Exact dimer ground states of a spin-½ chain with one dimer per cell

Each cell n ∈ ℤ has spins aₙ and bₙ of length ½ (ħ = 1), in that order. With Tₙ = aₙ + bₙ,

H = D + λV, D = Σₙ 0.5 Tₙ², V = Σₙ [bₙ·Tₙ₊₁ + 2 aₙ₊₁·Tₙ].

Singlets on these dimers have energy 0. Bracket the range −λ₋ ≤ λ ≤ λ₊ in which no state is lower.

If C is a spin, or a sum of spins, outside a dimer of total spin T, and has length at most ℓ, then −r T²/2 ≤ C·T ≤ ℓ T²/2, with r = 1 for ℓ = ½ and ℓ + 1 otherwise, the triplet being the worst case. H ≥ 0 as long as each dimer's term in D pays for its terms in λV.

For λ > 0, the terms of V, grouped by dimer, obey (bₙ₋₁ + aₙ₊₁)·Tₙ + aₙ₊₁·Tₙ ≥ −(2 + 1) Tₙ²/2, so λ₊ ≥ 1/3.

Any state with ⟨λV⟩ < 0 wins once |λ| > ⟨D⟩/|⟨V⟩|. As a product state that repeats every cell, couple b₁ with a₂ to a singlet, so that ⟨b₁·a₂⟩ = −3/4. Per cell this has ⟨D⟩ = 3/4 and ⟨V⟩ = −9/4, so λ₊ ≤ 1/3. So λ₊ = 1/3 exactly.

For λ < 0, the terms of −V, grouped by dimer, obey −(bₙ₋₁ + aₙ₊₁)·Tₙ − aₙ₊₁·Tₙ ≥ −(1 + 1/2) Tₙ²/2, so λ₋ ≥ 2/3.

As a product state that repeats every cell, point a₁, b₁ up. Per cell this has ⟨D⟩ = 1 and ⟨V⟩ = 3/2, so λ₋ ≤ 2/3. So λ₋ = 2/3 exactly.